Counting the bound states of a sech-type well on the line

(a) A particle on the line has H = −d²/dx² + V with V = −12 sech²x − sech⁶x (ħ²/2m = 1). How many levels E₀ < E₁ < … lie below the continuum among even states? Also enclose the highest of them.
(b) As in (a), with V = −12 sech²x − 6 sech⁶x.

Bounds are rounded outwards (lower ones down, upper ones up). Gaps and percentages come from the rounded numbers as printed.

(a) All levels below are those among even states. Put y = sech²x ∈ (0, 1], so that y′ = −2y tanh x, tanh²x = 1 − y and V = −12y − y³. The continuum starts at 0, which is also the min–max value of any level that doesn't exist.

The Pöschl–Teller potential V₀ = −20y has levels eₙ = −(4 − 2n)² for n < 2, and a continuum from 0. Since
  V − V₀ = 8y − y³ = y(1 − y)(1 + y) + 7y ≥ 0
min–max gives E₂ ≥ 0. So there are at most two levels among even states.

Take φ = sech x and the orthogonal χ = (y − 2/3)φ. Matrix elements are taken as (g, Hh) = ∫(g′h′ + Vgh). Averaging over the normalized φ², ⟨yⁿ⁺¹⟩/⟨yⁿ⟩ = 2(n + 1)/(2n + 3), so ⟨y⟩ = 2/3, ⟨y²⟩ = 8/15, ⟨y³⟩ = 16/35, ⟨y⁴⟩ = 128/315 and ⟨y⁵⟩ = 256/693. Then
  (φ, Hφ) = ⟨1 − 13y − y³⟩ = 1 − 26/3 − 16/35 = −853/105
  (φ, Hχ) = ⟨−2/3 + 35y/3 − 15y² + 2y³/3 − y⁴⟩ = −2/3 + 70/9 − 8 + 32/105 − 128/315 = −104/105
  (χ, Hχ) = ⟨4/9 − 88y/9 + 29y² − 193y³/9 + 4y⁴/3 − y⁵⟩ = 4/9 − 176/27 + 232/15 − 3088/315 + 512/945 − 256/693 = −2476/10395
  ‖χ‖² = ⟨4/9 − 4y/3 + y²⟩ = 4/9 − 8/9 + 8/15 = 4/45
The Ritz values solve (E + 853/105)(E + 619/231) = 2704/245, so E₀ ≤ −6239/1155 − √((1048/385)² + 2704/245) < −9.6966 and E₁ ≤ −6239/1155 + √((1048/385)² + 2704/245) < −1.1067. That is below 0, so the count among even states is exactly two.

The Pöschl–Teller potential V₀ = −5229y/400 has levels eₙ = −(63/20 − 2n)² for n < 63/40, and a continuum from 0. Since
  V − V₀ = 429y/400 − y³ = y(1 − y)(1 + y) + 29y/400 ≥ 0
min–max gives E₁ ≥ −529/400.

So −1.3225 ≤ E₁ ≤ −1.1067, a gap of 19% of its binding energy. Numerically (uncertified) E₁ ≈ −1.11237. On the same scale the lower bound misses it by 19%, and the upper by 0.51%.

(b) Put y = sech²x ∈ (0, 1], so that y′ = −2y tanh x, tanh²x = 1 − y and V = −12y − 6y³.

The Pöschl–Teller potential V₀ = −20y has levels eₙ = −(4 − 2n)² for n < 2, and a continuum from 0. Since
  V − V₀ = 8y − 6y³ = y(1 − y)(6 + 6y) + 2y ≥ 0
min–max gives E₂ ≥ 0. So there are at most two levels among even states.

Take φ = (sech x)^(3/2) and the orthogonal χ = (y − 3/4)φ. Averaging over the normalized φ², ⟨yⁿ⁺¹⟩/⟨yⁿ⟩ = (2n + 3)/(2(n + 2)), so ⟨y⟩ = 3/4, ⟨y²⟩ = 5/8, ⟨y³⟩ = 35/64, ⟨y⁴⟩ = 63/128 and ⟨y⁵⟩ = 231/512. Then
  (φ, Hφ) = ⟨9/4 − 57y/4 − 6y³⟩ = 9/4 − 171/16 − 105/32 = −375/32
  (φ, Hχ) = ⟨−27/16 + 255y/16 − 69y²/4 + 9y³/2 − 6y⁴⟩ = −27/16 + 765/64 − 345/32 + 315/128 − 189/64 = −129/128
  (χ, Hχ) = ⟨81/64 − 1017y/64 + 305y²/8 − 221y³/8 + 9y⁴ − 6y⁵⟩ = 81/64 − 3051/256 + 1525/64 − 7735/512 + 567/128 − 693/256 = −107/512
  ‖χ‖² = ⟨9/16 − 3y/2 + y²⟩ = 9/16 − 9/8 + 5/8 = 1/16
The Ritz values solve (E + 375/32)(E + 107/32) = 16641/1024, so E₀ ≤ −241/32 − √((67/16)² + 16641/1024) < −13.343 and E₁ ≤ −241/32 + √((67/16)² + 16641/1024) < −1.718. That is below 0, so the count among even states is exactly two.

The Pöschl–Teller potential V₀ = −285y/16 has levels eₙ = −(15/4 − 2n)² for n < 15/8, and a continuum from 0. Since
  V − V₀ + 1/5 = 1/5 + 93y/16 − 6y³ = (1 − y)(3/16 + 6y + 6y²) + 1/80 ≥ 0
min–max gives E₁ ≥ −49/16 − 1/5 = −261/80.

So −3.263 ≤ E₁ ≤ −1.718, a gap of 89% of its binding energy. Numerically (uncertified) E₁ ≈ −1.7354. On the same scale the lower bound misses it by 88%, and the upper by 1.0%.